When does the tail 1/r⁴ − 1/r¹² outside a hard core first bind in four dimensions, ℓ = 0? Pointwise and averaged bounds

Take H = −∇² − g v(r) (ħ = 1, mass ½) in the continuum in four dimensions, with v(r) = 1/r⁴ − 1/r¹² outside a hard core at r = 1, where the wavefunction vanishes. Bound states with ℓ = 0 appear at g = g₁, g₂, …. Write the radial function at zero energy as f/r², and bound g₁ by iterating from f₀ = 1. Compare the start 1 − 1/r², and the case of ℓ = 1.

Bounds are rounded outwards (lower ones down, upper ones up), and Temple's parameter ρ is rounded down. Errors and gaps come from the printed numbers.

Let h = Gf be the bounded solution of −h″ + h′/r = v f with h(1) = 0. G has a positive kernel and eigenvalues 1/gⱼ, so g₁ lies between the extremes of f/Gf for any positive f (Collatz–Wielandt). Put fₙ₊₁ = Gfₙ.

v f₀ = 1/r⁴ − 1/r¹²
f₁ = 7/60 − 1/(8r²) + 1/(120r¹⁰)
f₀/f₁ has its minimum 1/(7/60) = 60/7 ≈ 8.5714 at r = ∞, and diverges at r = 1. Indeed f₀ − (60/7)f₁ = z²(15 − z⁸)/14 ≥ 0, with z = 1/r.
v f₁ = 7/(60r⁴) − 1/(8r⁶) − 7/(60r¹²) + 2/(15r¹⁴) − 1/(120r²²)
f₂ = 53/5775 − 7/(480r²) + 1/(192r⁴) + 7/(7200r¹⁰) − 1/(1260r¹²) + 1/(52800r²⁰)
f₁/f₂ has its minimum (7/60)/(53/5775) = 2695/212 ≈ 12.712 at r = ∞, and has its maximum, from the slopes, (1/6)/(43/5544) = 924/43 ≈ 21.488 at r = 1. Indeed f₁ − (2695/212)f₂ = z²(1 − z²)(36870 − 3555z² − 3555z⁴ − 3555z⁶ − 6013z⁸ + 147z¹⁰ + 147z¹² + 147z¹⁴ + 147z¹⁶)/610560 ≥ 0, with z = 1/r. Then f₃ and f₄ are found in the same way, but not written out.

G is symmetric, so aᵢ₊ⱼ = ∫₁^∞ v fᵢ fⱼ dr/r depends only on i + j, and each aₖ/aₖ₊₁ is a Rayleigh quotient above g₁.
a₀ = 1/4 − 1/12 = 1/6 ≈ 0.1666667
a₁ = 7/240 − 1/48 − 7/720 + 1/105 − 1/2640 = 43/5544 ≈ 0.007756133, a₀/a₁ = 924/43 ≈ 21.48837
a₂ = 289/608256 ≈ 0.0004751289, a₁/a₂ = 33024/2023 ≈ 16.32427
a₃ ≈ 0.000030537563, a₂/a₃ ≈ 15.55883
a₄ ≈ 1.9854949×10⁻⁶, a₃/a₄ ≈ 15.38033

Temple's inequality needs a number ρ ≤ g₂. Here Tr G = ∫₁^∞ r v (1 − 1/r²) dr/2 = 7/60 ≈ 0.11667, so g₁ ≤ a₁/a₂ ≤ 16.33 gives g₂ ≥ 1/(7/60 − 1/16.33) ≥ 18. Likewise Tr G² = 263/55440 ≈ 0.0047439 gives g₂ ≥ 31.7. With ρ = 31.7, g₁ ≥ (ρaₖ₊₁ − aₖ)/(ρaₖ₊₂ − aₖ₊₁) if the numerator is positive, and k = 0 gives about 0.0792027/0.00730545. The row for fₙ gives the extremes of fₙ₋₁/fₙ, and then Temple's lower and Rayleigh's upper bound from the unrounded moments up to a₂ₙ, each pair with its relative gap.

iterate | least ratio | greatest | gap/g₁ | Temple | Rayleigh | gap/g₁
f₁ | 8.5 | none | open | 10.8 | 16.4 | 37%
f₂ | 12.7 | 21.5 | 57% | 15.21 | 15.381 | 1.1%
f₃ | 14.41 | 16.4 | 13% | 15.3077 | 15.3201 | 0.081%
f₄ | 15.02 | 15.56 | 3.5% | 15.31424 | 15.31524 | 0.0065%

A validated node count gives 15.314809 < g₁ < 15.314810, and g₂ ≈ 53.23. Measured from the middle of that interval, the last step divided the least ratio's error by 3.1 and Rayleigh's by 12. Knowing g₂ ≥ 53.2 would raise Temple's bound at f₂ to 15.3077, and cut its error from 0.68% to 0.046%.

Starting instead from f₀ = 1 − 1/r²:
v f₀ = 1/r⁴ − 1/r⁶ − 1/r¹² + 1/r¹⁴
f₁ = 17/210 − 1/(8r²) + 1/(24r⁴) + 1/(120r¹⁰) − 1/(168r¹²)
f₀/f₁ has its minimum 1/(17/210) = 210/17 ≈ 12.353 at r = ∞, and has its maximum, from the slopes, 2/(1/14) = 28 at r = 1. Indeed f₀ − (210/17)f₁ = z²(1 − z²)(37 + 2z² + 2z⁴ + 2z⁶ − 5z⁸)/68 ≥ 0, with z = 1/r.
v f₁ = 17/(210r⁴) − 1/(8r⁶) + 1/(24r⁸) − 17/(210r¹²) + 2/(15r¹⁴) − 1/(21r¹⁶) − 1/(120r²²) + 1/(168r²⁴)
f₂ = 14689/2587200 − 17/(1680r²) + 1/(192r⁴) − 1/(1152r⁶) + 17/(25200r¹⁰) − 1/(1260r¹²) + 1/(4704r¹⁴) + 1/(52800r²⁰) − 1/(88704r²²)
f₁/f₂ has its minimum (17/210)/(14689/2587200) = 209440/14689 ≈ 14.258 at r = ∞, and has its maximum, from the slopes, (1/14)/(95/22176) = 1584/95 ≈ 16.674 at r = 1. Indeed f₁ − (209440/14689)f₂ = z²(1 − z²)(713685 − 492870z² − 34720z⁴ − 34720z⁶ − 82299z⁸ + 116246z¹⁰ + 4046z¹² + 4046z¹⁴ + 4046z¹⁶ − 5950z¹⁸)/37016280 ≥ 0, with z = 1/r.
a₀ = 1/4 − 1/3 + 1/8 − 1/12 + 1/7 − 1/16 = 13/336 ≈ 0.03869048
a₁ = 37277/15135120 ≈ 0.002462947, a₀/a₁ = 585585/37277 ≈ 15.70902
a₂ ≈ 0.0001597670, a₁/a₂ ≈ 15.41587
So a₁/a₂ gives g₁ ≤ 15.42, an error of 0.69% instead of 7.1%, and f₁/f₂ lies between 14.2 and 16.7, a gap of 16% instead of 57%.

For ℓ = 1, the radial function is f/r³, −h″ + 3h′/r = v f with h(1) = 0, and aᵢ₊ⱼ = ∫₁^∞ v fᵢ fⱼ dr/r³. From f₀ = 1:
v f₀ = 1/r⁴ − 1/r¹²
f₁ = 8/105 − 1/(12r²) + 1/(140r¹⁰)
f₀/f₁ has its minimum 1/(8/105) = 105/8 = 13.125 at r = ∞, and diverges at r = 1. Indeed f₀ − (105/8)f₁ = z²(35 − 3z⁸)/32 ≥ 0, with z = 1/r.
v f₁ = 8/(105r⁴) − 1/(12r⁶) − 8/(105r¹²) + 19/(210r¹⁴) − 1/(140r²²)
f₂ = 5161/1411200 − 2/(315r²) + 1/(384r⁴) + 2/(3675r¹⁰) − 19/(40320r¹²) + 1/(67200r²⁰)
f₁/f₂ has its minimum (8/105)/(5161/1411200) = 107520/5161 ≈ 20.833 at r = ∞, and has its maximum, from the slopes, (2/21)/(31/14112) = 1344/31 ≈ 43.355 at r = 1. Indeed f₁ − (107520/5161)f₂ = z²(1 − z²)(15155 − 1645z² − 1645z⁴ − 1645z⁶ − 2944z⁸ + 96z¹⁰ + 96z¹² + 96z¹⁴ + 96z¹⁶)/309660 ≥ 0, with z = 1/r.
a₀ = 1/6 − 1/14 = 2/21 ≈ 0.09523810
a₁ = 4/315 − 1/96 − 4/735 + 19/3360 − 1/3360 = 31/14112 ≈ 0.002196712, a₀/a₁ = 1344/31 ≈ 43.35484
a₂ = 4337/61400430 ≈ 0.00007063468, a₁/a₂ = 2158065/69392 ≈ 31.09962
a₃ ≈ 2.435330×10⁻⁶, a₂/a₃ ≈ 29.00415
a₄ ≈ 8.568993×10⁻⁸, a₃/a₄ ≈ 28.42026
Tr G² = 71/47040 ≈ 0.0015094 and g₁ ≤ a₁/a₂ ≤ 31.1 allow ρ = 45.8. Temple's quotient at f₂ is about 0.0000409034/(1.48927×10⁻⁶), so the moments give 27.46 ≤ g₁ ≤ 28.43, while f₁/f₂ lies between 20.8 and 43.4. These gaps are 3.4% and 80% of the node count's g₁ ≈ 28.13.